Josephson array at offset charge 1/2 on the square lattice with diagonals: moment bootstrap

On the infinite square lattice with diagonals (both diagonals of every square are bonds), each site has a phase θ and an integer charge n = −i∂/∂θ. A site has 4 side bonds and 4 diagonal bonds. With ν = n − 1/2 and θ_ij = θ_i − θ_j,
H = ½ Σ ν_i² − 0.05 Σ_side cos θ_ij − 0.05 Σ_diagonal cos θ_ij.
Bound the ground-state energy per site, e.

Bounds and proved ranges are rounded outwards (lower ends down, upper ends up). Gaps come from the rounded bounds.

A first lower bound is an uncertainty relation. Let C + iS = 0.05 Σ_side exp i(θ − θ_j) + 0.05 Σ_diagonal exp i(θ − θ_j) around a site, so that C² + S² ≤ 0.16. For A = ν − i(3/4)S, A†A ≥ 0 reads ν² ≥ ¾C − (9/16)S². A site's energy is at least ½ν² − ½C ≥ (9/32)C² − (1/8)C − 0.045, so e ≥ −53/900. Using instead ν² ≥ 1/4 and C ≤ 0.4 gives −0.075.

Trial states give the upper bounds 0.0643 from a mean-field product with ⟨n⟩ = 0.50 and |⟨exp iθ⟩| = 0.60; 0.0633 from a product of clusters of 4 sites.

The bootstrap works with the moments of a large periodic lattice's ground state, which stays a ground state when averaged over the space group, complex conjugation, the global phase and (θ, ν) → (−θ, −ν). Let 1 be a neighbour of site 0 across a side bond and 2 be a neighbour across a diagonal bond, with a prime for another such neighbour, and average over the choices. Products are Weyl-ordered. Then
e = ½⟨ν²⟩ − 0.1⟨cos(θ₀ − θ₁)⟩ − 0.1⟨cos(θ₀ − θ₂)⟩.
Minimizing this under constraints that the ground state obeys gives a lower bound. For any operators O, the matrix ⟨O†O′⟩ is positive (positivity), and ⟨[H, O]⟩ = 0 (stationarity). As no O can lower the energy, the matrix G(O, O′) = ½⟨O†[H, O′] + O′†[H, O]⟩ is positive too (stability). For example,
⟨[H, ν₀ exp i(θ₀ − θ₁)]⟩ = −0.025 − 0.075⟨cos(θ₁ − θ₁′)⟩ − 0.1⟨cos(θ₁ − θ₂)⟩ − ⟨ν₀ν₁ cos(θ₀ − θ₁)⟩ + ⟨ν₀² cos(θ₀ − θ₁)⟩ + 0.025⟨cos(2θ₀ − 2θ₁)⟩ + 0.075⟨cos(2θ₀ − θ₁ − θ₁′)⟩ + 0.1⟨cos(2θ₀ − θ₁ − θ₂)⟩ = 0
⟨[H, ν₀ exp i(θ₀ − θ₂)]⟩ = −0.025 − 0.1⟨cos(θ₁ − θ₂)⟩ − 0.075⟨cos(θ₂ − θ₂′)⟩ − ⟨ν₀ν₂ cos(θ₀ − θ₂)⟩ + ⟨ν₀² cos(θ₀ − θ₂)⟩ + 0.025⟨cos(2θ₀ − 2θ₂)⟩ + 0.1⟨cos(2θ₀ − θ₁ − θ₂)⟩ + 0.075⟨cos(2θ₀ − θ₂ − θ₂′)⟩ = 0
G(ν, ν) = 0.1⟨cos(θ₀ − θ₁)⟩ + 0.1⟨cos(θ₀ − θ₂)⟩
G(exp(iθ), exp(iθ)) = 1/2
G(ν exp(iθ), ν exp(iθ)) = 1/8 + (3/2)⟨ν²⟩ + 0.1⟨cos(θ₀ − θ₁)⟩ + 0.1⟨cos(θ₀ − θ₂)⟩
G(exp(iθ), ν exp(iθ)) = 1/4 + ⟨ν²⟩

The first rung is positivity for the operators 1, ν₀, and ν_j and exp ±iθ_0j for the 8 neighbours j of site 0. Later rungs add stationarity and stability, which grow with the moments in use, and these groups of operators (not counting any that the first rung has):
phases (25 operators): exp iθ within two steps
doubles (16 operators): exp 2iθ_ij on bonds at site 0
kicks (50 operators): exp iθ_i times 1, ν_i, ν_j or exp iθ_ij on the same bonds
currents (32 operators): ν_i exp ±iθ_ij there
integers: ⟨O†N(N − 1)O′⟩ is positive for phase factors O, as N = n₀ or n₀ + n_j is a whole number
Each dual certificate is checked in interval arithmetic. Its residual is controlled by a priori bounds from ⟨ν²⟩ ≤ 0.66, which holds because e is at most the energy of n = 0.

Each row keeps the earlier constraints. Where there was a choice, the first column shows the gap that each candidate would leave, and the best was taken. Gaps to 0.0633 are relative to the best trial state's gain over the state n = 0, which is 1/8 − 0.0633 = 0.0617.
gap if added | added | moments | largest matrix | e ≥ | gap | seconds (other candidates excluded)
– | first rung | 19 | 26 | −0.0304 | 152% | 0.02
phases 152%, doubles 142%, kicks 120%, currents 120%, integers 86%, stationarity 152%, stability 152% | integers | 174 | 26 | 0.0104 | 86% | 0.04
phases 86%, doubles 70%, kicks 33%, currents 36%, stationarity 86%, stability 86% | kicks | 200 | 50 | 0.0427 | 33% | 0.1
phases 29%, doubles 33%, currents 25%, stationarity 31%, stability 33% | currents | 206 | 58 | 0.0480 | 25% | 0.1
phases 19%, doubles 24%, stationarity 25%, stability 25% | phases | 236 | 66 | 0.0514 | 19% | 0.2
doubles 19%, stationarity 19%, stability 19% | stationarity | 236 | 66 | 0.0515 | 19% | 0.2
doubles 19%, stability 19% | stability | 679 | 66 | 0.0518 | 19% | 1
– | doubles | 819 | 74 | 0.0518 | 19% | 3
The last rung has 87 stationarity equations. Its gap is 116% without integers, 23% without currents, 23% without kicks, 22% without phases and still 19% without any one of stationarity, stability or doubles.

Some optimal moments of the first and last rungs follow. They are uncertified, and quantities at an optimum use their unrounded values. Extremizing a moment on the last rung, with the energy held below the best trial state's, proves a range for it. A dash marks a first-rung moment that isn't in e.
moment | first rung | last rung | proved range
⟨ν²⟩ | 0.062 | 0.271 | 0.254 to 0.310
⟨cos(θ₀ − θ₁)⟩ | 0.30 | 0.42 | 0.25 to 0.47
⟨cos(θ₀ − θ₂)⟩ | 0.32 | 0.42 | 0.27 to 0.47
⟨ν₀ν₁⟩ | – | −0.03 | −0.14 to 0.09
⟨cos(2θ₀ − 2θ₁)⟩ | – | 0.01 | −0.05 to 0.09
At the last optimum, G(exp(iθ), ν exp(iθ))² ≤ G(exp(iθ), exp(iθ)) G(ν exp(iθ), ν exp(iθ)) reads 0.521² ≤ 0.500 × 0.615. In all, 0.0518 ≤ e ≤ 0.0633.

With integers, kicks, currents, phases and stationarity added, at other Josephson couplings:
factor | e ≥ | trial state's e | ⟨ν²⟩
1/4 | 0.1089 | 0.1117 | 0.249 to 0.263
1/2 | 0.0913 | 0.0969 | 0.249 to 0.280
2 | −0.045 | −0.019 | 0.26 to 0.42
4 | −0.277 | −0.228 | 0.36 to 0.63